Three charged spinless bosons on a sphere around a monopole

Three charged spinless bosons move on a continuous sphere of radius R = 5 bohr, pierced evenly by one flux quantum (all Landau levels, no Zeeman term). In units of R and ħ²/mR², and with kinetic momenta π, H = Σ½πᵢ² + ΣV over three pairs, with V = 5/r along the chord r. E is the lowest level with L = 1/2.

Bounds are rounded outwards (lower ones down, upper ones up). Gaps come from the printed numbers.

Shells l = 1/2, 3/2, 5/2, 7/2, … have energies 0.25, 1.75, 4.25, 7.75, … This symmetry first occurs in the configuration (1/2)²(3/2), and has 1, 1, 1, 1, 1, 1, 1, … multiplets at kinetic energies 2.25, 3.75, 6.25, 7.75, 8.75, 10.25, 11.25, … So r ≤ 2 gives E ≥ 2.25 + 3 × 2.5 = 9.75.

In Legendre polynomials 1/r = ΣPₖ and r = 4/3 − (4/5)P₁ − (4/21)P₂ − … By exchange symmetry and angular momentum J, that state and the first of some other symmetries have these numbers of pairs.
pair | J | ⟨1/r⟩ = ⟨P₀⟩ + ⟨P₁⟩ + … | ⟨r⟩ | L = 1/2 | L = 5/2 | L = 3/2
(1/2)², symmetric | 1 | 1 + 1/9 = 10/9 | 56/45 | 1 | 1 | 3
(1/2)(3/2), symmetric | 1 | 1 − 2/9 + 1/5 = 44/45 | 464/315 | 2 | 0 | 0
(1/2)(3/2), symmetric | 2 | 1 + 2/5 + 1/25 = 36/25 | 176/175 | 0 | 2 | 0
For L = 1/2, first order is 2.25 + 5 × (1.1111 + 1.9556), so E ≤ 17.584. Bazley's V ≥ Π(ΠV⁻¹Π)⁻¹Π, with Π projecting on this configuration, puts 1/⟨r⟩ for ⟨1/r⟩, giving 2.25 + 5 × (0.8036 + 1.3578) ≈ 13.057, but the untouched levels start at 3.75, so only that much is proved.

Projecting V + c on all products under a kinetic cut leaves the others above cut − 3c. For example 1/(V + 9.9) ≈ 0.0706 − 0.0161P₁ − 0.0103P₂ − 0.00713P₃ − … Against Rayleigh–Ritz there, relative to the Coulomb shift 12.2:
cut | multiplets | c | lower | upper | gap | time
6.25 | 2 | 0 | 6.250 | 17.558 | 93% | 20 ms
10.25 | 5 | 0 | 10.250 | 14.739 | 37% | 40 ms
17.25 | 12 | 0.9 | 14.390 | 14.458 | 0.56% | 0.098 s
27.75 | 25 | 4.4 | 14.404 | 14.442 | 0.31% | 0.37 s
44.25 | 51 | 9.9 | 14.411 | 14.434 | 0.19% | 3.1 s
At the last cut c = 0 would give 14.405. Altogether 14.411 ≤ E ≤ 14.434. In the trial state's main configurations, the projected (and trial) state has weight 0.763 (0.753) in (1/2)²(3/2), 0.125 (0.128) in (1/2)(3/2)(5/2), 0.049 (0.052) in (3/2)²(5/2), 0.036 (0.039) in (1/2)(5/2)² and 0.018 (0.019) in (3/2)(5/2)², and its pairs average P₁ ≈ −0.251 (−0.252), P₂ ≈ 0.054 (0.051) and P₃ ≈ −0.089 (−0.090).

The same method encloses those other symmetries' lowest levels.
symmetry | first in | first order | lowest level | against E
L = 5/2 | (1/2)²(3/2) | 2.25 + 5 × (1.1111 + 2.8800) ≈ 22.206 | [14.5741, 14.5798] | 0.1401 to 0.1688 above
L = 3/2 | (1/2)³ | 0.75 + 5 × (3.3333) ≈ 17.417 | [12.1328, 12.1418] | 2.2692 to 2.3012 below